Two-dimensional H in a trap and in an electric field of 0.04, odd in x: finding a lower bound with a short, complete proof

An electron moves in the xz plane at distance r from a nucleus of charge 1 fixed at the origin. A harmonic trap of frequency 0.1 is centred on the origin. An electric field of 0.04 is parallel to z. E is the lowest level that is odd in x. In atomic units
  H = −∇²/2 + V, with V = −1/r + z/25 + r²/200.
A large variational calculation gives a computed E, which guides the searches but is not used in the proofs. The task is to prove a lower bound without a basis set, and to find an upper bound.

The configurations are |z| ≤ r. The lowest state is unique and has no nodes beyond those that its symmetry forces, so it is χ times a function of r and z, where χ = x. As ∇²χ = 0, ∇²(χf) = χΔf, where Δf = ∇²f + 2∇χ·∇f/χ. Then
  |∇r|² = 1, |∇z|² = 1, ∇r·∇z = z/r, Δr = 3/r, Δz = 0.

The local energy of φ = χ exp(−S) is
  W = Hφ/φ = V + ΔS/2 − |∇S|²/2.
For any state ψ of this form, integration by parts gives ⟨ψ|H − W|ψ⟩ = ∫|∇ψ − ψ∇φ/φ|²/2 ≥ 0, so E ≥ inf W (Barta's inequality). Here S must be finite inside the region. It may have cusps, but no kink across a line, which would add a delta function to W. To be checked by hand, the proof must be short, so allow at most 25 terms in the numerator of W minus a constant, as one fraction in r and z. Limits are for ε → 0⁺. Proved bounds are rounded outwards.

A beam search adds simple terms to S one at a time, within that limit, with constants sized from the variational calculation. At each step it keeps up to three forms of S, judged by their gap to the computed E and the length of the numerator, and in all it tries about 190. The steps below retrace the start of the winning form, and show in hindsight that all but the last fall short of the final bound. Each new term is compared with others that are picked afterwards, from those that do clearly worse, or from the best few of those that are too long for the search.

Start with S = αr + βz, for which
  W = (3α − 2)/(2r) − α²/2 − β²/2 − αβz/r + z/25 + r²/200.
A search over simple configurations finds a few that bound inf W from above.
  At r = 3, z = −3 (along −z), W is W₁ = −α²/2 + αβ − β²/2 + α/2 − 49/120.
  At r = 2, z = 2 (along +z), W is W₂ = −α²/2 − αβ − β²/2 + 3α/4 − 2/5.
  At r = 1, z = 1 (along +z), W is W₃ = −α²/2 − αβ − β²/2 + 3α/2 − 191/200.
So inf W ≤ 3W₁/5 + W₂/5 + W₃/5 = −α²/2 + αβ/5 − β²/2 + 3α/4 − 129/250 = −7137/32000 − (20α − 4β − 15)²/800 − 3(32β − 5)²/6400. Whatever the coefficients, that is at most −0.223.

Some candidates for a term γf, with all the coefficients optimized (computed):
  f | terms in the numerator | best γ | inf W
  z³/(5 + r)³ | 40 | 1.1 | −0.225
  r²/(1 + r) | 14 | 0.065 | −0.236
  ln(5 + z²) | 15 | −0.069 | −0.221
  r² − z² | 8 | 0.011 | −0.213
  z²/(20 + r²) | 32 | −0.23 | −0.216
  rz | 8 | 0.019 | −0.220
  r² | 6 | no gain (meaning under about 1% of what is left to gain)
The winning form has f = r² − z², for which Δf = 6, so that S = αr + βz + γ(r² − z²) and
  W = (3α − 2)/(2r) + 3γ + z/25 + r²/200 − (α + 2γr)²/2 − (β − 2γz)²/2 − z(α + 2γr)(β − 2γz)/r.
A search over simple configurations finds a few that bound inf W from above.
  At r = 3, z = −1 (at 109° to +z), W is W₁ = −α²/2 + αβ/3 − 16αγ/3 − β²/2 − 16γ² + α/2 + 3γ − 197/600.
  At r = 1, z = 1 (along +z), W is W₂ = −α²/2 − αβ − β²/2 + 3α/2 + 3γ − 191/200.
So inf W ≤ 4W₁/5 + W₂/5 = −α²/2 + αβ/15 − 64αγ/15 − β²/2 − 64γ²/5 + 7α/10 + 3γ − 1361/3000, which is concave. Whatever the coefficients, that is at most −0.207.

Some candidates for a term δf, with all the coefficients optimized (computed):
  f | terms in the numerator | best δ | inf W
  z²/(1 + r)² | 34 | −0.024 | −0.2102
  rz | 10 | 0.0099 | −0.2081
  z²/r | 13 | −0.0058 | −0.2104
  ln(2 + z²) | 20 | −0.0081 | −0.2109
Another candidate within the limit, ln(5 + r + z), does better at this step. But the winning form has f = rz, for which Δf = 5z/r, so that S = αr + βz + γ(r² − z²) + δrz and
  W = (3α − 2)/(2r) + 3γ + 5δz/(2r) + z/25 + r²/200 − (α + 2γr + δz)²/2 − (β − 2γz + δr)²/2 − z(α + 2γr + δz)(β − 2γz + δr)/r.
A search over simple configurations finds a few that bound inf W from above.
  At r = 3, z = −1 (at 109° to +z), W is W₁ = −α²/2 + αβ/3 − 16αγ/3 + 2αδ − β²/2 − 10βδ/3 − 16γ² + 16γδ/3 − 6δ² + α/2 + 3γ − 5δ/6 − 197/600.
  At r = 2, z = 0 (at 90° to +z), W is W₂ = −α²/2 − 4αγ − β²/2 − 2βδ − 8γ² − 2δ² + 3α/4 + 3γ − 12/25.
So inf W ≤ W₁/3 + 2W₂/3 = −α²/2 + αβ/9 − 40αγ/9 + 2αδ/3 − β²/2 − 22βδ/9 − 32γ²/3 + 16γδ/9 − 10δ²/3 + 2α/3 + 3γ − 5δ/18 − 773/1800 = −8827/43200 − (9α − β + 40γ − 6δ − 6)²/162 − (40β + 20γ + 96δ − 3)²/3240 − 2γ²/3 − (48δ + 1)²/8640. Whatever the coefficients, that is at most −0.204.

Some candidates for a term ηf, with all the coefficients optimized (computed):
  f | terms in the numerator | best η | inf W
  ln(10 + r² − z²) | 36 | −0.13 | −0.2039
  ln(20 + r²) | 24 | 0.25 | −0.2048
  ln(5 + r) | 18 | −0.85 | −0.2030
  z² | 10 | 0.013 | −0.1988
  1/(5 + r + z) | 36 | 1.2 | −0.2032
  z²/r | 15 | 0.011 | −0.2069
The winning form has f = z², for which Δf = 2, so that S = αr + βz + γ(r² − z²) + δrz + ηz².
The winning form has one more term, ln(10 + r²), which raises inf W to about −0.1937 (computed). But no short proof is found beyond this step, so stop here.
This step's optimum has α ≈ 0.667, β ≈ 0.108, γ ≈ 0.0164, δ ≈ 0.0186 and η ≈ 0.0133. To leave room to round the coefficients, aim for E ≥ −0.2. No short proof of that is found, so settle for E ≥ −0.202.

Round the coefficients to fractions one at a time, optimizing the rest again. Repeat with larger denominators, and keep the shortest proof found. With S = 167r/250 + 13z/125 + 2(r² − z²)/125 + rz/50 + 3z²/250,
  ∂S/∂r = 167/250 + 4r/125 + z/50
  ∂S/∂z = 13/125 + r/50 − z/125
  ΔS = 501/(250r) + 3/25 + z/(10r)
Multiply W + 0.202 by D = 125000r, which is positive, one part at a time:
  D(V + 0.202) = −125000 + 25250r + 5000rz + 625r³
  DΔS/2 = 125250 + 7500r + 6250z
  D|∇S|²/2 = r(167 + 8r + 5z)² + 2z(167 + 8r + 5z)(26 + 5r − 2z) + r(26 + 5r − 2z)²
    = 28565r + 8684z + 2932r² + 3652rz − 408z² + 89r³ + 140r²z + 47rz² − 20z³
  N = D(W + 0.202) = 250 + 4185r − 2434z − 2932r² + 1348rz + 408z² + 536r³ − 140r²z − 47rz² + 20z³
Put r = v + w and z = v − w, with v ≥ 0 and w ≥ 0. Then
  N = 250 + 1751v + 6619w − 1176v² − 6680vw − 3872w² + 369v³ + 1455v²w + 1855vw² + 609w³
Rounding each coefficient down gives N ≥ Q, where
  Q = 250 + 1750v + 6610w − 1180v² − 6680vw − 3880w² + 369v³ + 1450v²w + 1850vw² + 609w³
    Its terms come closest to cancelling near v = 1.1, w = 1.9, so try simple squares, including some that are small there, and choose among them by linear programming:
    = 10(1 + 9v + 39w)(7 − 3v − 2w)²/3 + 35(2 − w)²(3v + 2w) + 2v(4w − 7v)² + 260/3 + 160w/3 + 50v² + 80w²/3 + v³ + 32v²w + 33vw² + 19w³
In the final forms, every term is a product of squares and of factors that are nonnegative in the allowed ranges, so W ≥ −0.202 everywhere, and E ≥ −0.202.

For an upper bound, try ψ = χP exp(−S), with S = αr and P a polynomial. With the parameters optimized (computed), a constant polynomial gives −0.1747. Add up to three more terms, one at a time, for as long as each closes at least 5% of the gap to the computed E and leaves the working short.
For the first of them, eight candidates are tried. The best, and a few of those that do clearly worse, would give:
  r³: −0.1764
  z: −0.1879
  r: −0.1767
  z²: −0.1749
Keep z.
The other seven are tried for the next term, and are listed in the same way:
  r³: −0.1887
  r²: −0.1888
  r: −0.1881
  rz: −0.1879
  rz²: −0.1879
Keep r².
The other six are tried for the next term, and are listed in the same way:
  r³: −0.1888
  rz: −0.1890
  z²: −0.1898
  rz²: −0.1896
Keep z².

Take S = 7r/10 and P = 190 − 27z − 2r² + 3z². By the variational principle E ≤ ⟨WP² + |∇P|²/2⟩/⟨P²⟩, where ⟨X⟩ is the mean of X with weight |χ|² exp(−2S). Here
  W = V + ΔS/2 − |∇S|²/2 = 1/(20r) − 49/200 + z/25 + r²/200
  P² = 36100 − 10260z − 760r² + 1869z² + 108r²z − 162z³ + 4r⁴ − 12r²z² + 9z⁴
  |∇P|²/2 = 729/2 − 54z + 8r² − 6z²
Averaged over directions with weight |χ|², z → 0, z² → r²/4, z³ → 0, z⁴ → r⁴/8 and z⁵ → 0. The radial integral has the weight r³, with r from 0 to ∞. Every integrand is then a polynomial times an exponential, and ∫rⁿ exp(−kr) = n!/kⁿ⁺¹.
With the exact means, ⟨P²⟩ ≈ 33577 and ⟨WP² + |∇P|²/2⟩ ≈ −6371.3, which proves E ≤ −0.1897.

Together, −0.202 ≤ E ≤ −0.1897, a window of 0.0123.